O(3) quantum rotors on the plane of coupled ladders

Each site of the infinite plane of coupled ladders (a square lattice whose horizontal bonds are, column by column, rungs and links) has a unit vector n with 3 components, whose squared angular momentum L² has levels l(l + 1). A site has 2 leg bonds, 1 rung bond and 1 link bond.
H = ½ Σ L_i² − ¼ Σ_leg n_i·n_j − (1/8) Σ_rung n_i·n_j − (1/8) Σ_link n_i·n_j.
Bound the ground-state energy per site, e.

Bounds are rounded outwards (lower ones down, upper ones up). Gaps come from the printed bounds.

Write the coupling as −(3/8)n·γn, where the matrix γ has 1/3 on leg bonds, 1/6 on rung bonds and 1/6 on link bonds. Then −1 ≤ γ ≤ 1, and dropping L² gives e ≥ −3/8. Next give each bond the share |γ_ij| of its ends' kinetic energy. Its ground state is rotation invariant, and there it is |γ_ij| times the pendulum L² − ¾ cos θ, with cos θ = n_i·n_j, which is tridiagonal on the zonal harmonics C_l, since cos θ C_l = ((l + 1)C_(l+1) + l C_(l−1))/(2l + 1). Its off-diagonal entries are negative, so putting any positive numbers in place of the C_l bounds it by the least ratio of a row's value to its C_l. Successive ratios C_l/C_(l−1) = 0.121, 0.0494, 0.0276, 1, 1, … give at least −0.09084. The shares add up to ½ per site, so e ≥ −0.0455.

Completing a square gives L_i² ≥ div F_i − F_i² for any tangent field F_i. For a matrix B = b(γ), let F_i be the part of (Bn)_i tangent to the sphere, and s = n_i·(Bn)_i. Then L_i² ≥ 2(B_ii − s) + s² − (Bn)_i², and s² − 2s ≥ −1. What is left of H is a quadratic form in unit vectors, which its extreme eigenvalue bounds, so
e ≥ tr b − 1/2 − ½ max(b² + ¾γ),
with the trace taken per site and the maximum over −1 ≤ γ ≤ 1. Closed walks, with steps u = 1/3, v = 1/6 and w = 1/6, give tr γ² = 2u² + v² + w² = 5/18 and tr γ⁴ = 6u⁴ + 12u²v² + 12u²w² + v⁴ + 4v²w² + w⁴ = 11/72, while tr γ = tr γ³ = 0.
b = 1.103 − 0.34γ has tr b = 1.103 and b² + ¾γ = 1.216609 − 0.00004γ + 0.1156γ² ≤ 1.3323, so e ≥ −0.0632.
b = 1.08 − 0.36γ − 0.071γ² has tr b ≈ 1.06028 and b² + ¾γ = 1.1664 − 0.0276γ − 0.02376γ² + 0.05112γ³ + 0.005041γ⁴ ≤ 1.1713, so e ≥ −0.0254.
b = 1.068 − 0.351γ − 0.068γ² − 0.024γ³ has tr b ≈ 1.04911 and b² + ¾γ = 1.140624 + 0.000264γ − 0.022047γ² − 0.003528γ³ + 0.021472γ⁴ + 0.003264γ⁵ + 0.000576γ⁶ ≤ 1.1407, so e ≥ −0.0213.
The spherical model's b = √(1.12 − ¾γ) has tr b ≥ 1.04028 by Gauss quadrature, so e ≥ −0.0198.

From above, independent rotors with |ψ|² = exp(κ cos θ) have ⟨cos θ⟩ = m(κ) = coth κ − 1/κ and energy ¼κm − (3/8)m². No κ that was tried goes below 0. Let h = ¾γn. The Jastrow state |ψ|² = exp(½β Σ n·h) has, by parts, the energy (¼β − ½)⟨n·h⟩. Take β = 0.97. Given the neighbours, n·h has the mean |h|m(β|h|). As m(x)/x falls, |h| ≤ 3/4, and ⟨h²⟩ ≥ 5/32 by Griffiths' inequality, ⟨n·h⟩ ≥ (5/24)m(0.7275) ≥ 0.04882, and e ≤ −0.0125. If |ψ|² is the distribution of the directions of correlated Gaussian vectors, the bound is only −0.0094.

The table collects the lower bounds, by the degree of b. Gaps to −0.0125 are relative to the best trial state's |e|, 0.0125.
method | e ≥ | gap | seconds
single bonds | −0.0455 | 264% | –
degree 1 | −0.0632 | 406% | 0.005
degree 2 | −0.0254 | 103% | 0.01
degree 3 | −0.0213 | 70% | 0.01
degree 5 | −0.0199 | 59% | 0.01
degree 8 | −0.0198 | 58% | 0.03
square root | −0.0198 | 58% | 0.1
So −0.0198 ≤ e ≤ −0.0125. Second-order perturbation theory gives −(1/16 + 1/2 × 1/64 + 1/2 × 1/64)/6 ≈ −0.0130, which isn't excluded. Spin waves give −3/8 + 0.826 ≈ 0.45, above a trial state.

With N components, the coupling scaled as N(N − 1), and the better lower bound's gap relative to the size of the upper bound:
N | factor | e ≥ (bonds) | e ≥ (square root) | e ≤ | state | gap
2 | 1/3 | −0.0153 | −0.0089 | −0.0042 | Jastrow | 112%
5 | 10/3 | −0.1516 | −0.0546 | −0.0416 | Jastrow | 31%
9 | 12 | −0.5406 | −0.1767 | −0.1491 | Jastrow | 19%
16 | 40 | −1.800 | −0.559 | −0.495 | Jastrow | 13%
32 | 496/3 | −7.381 | −2.232 | −2.095 | Gaussian | 6.5%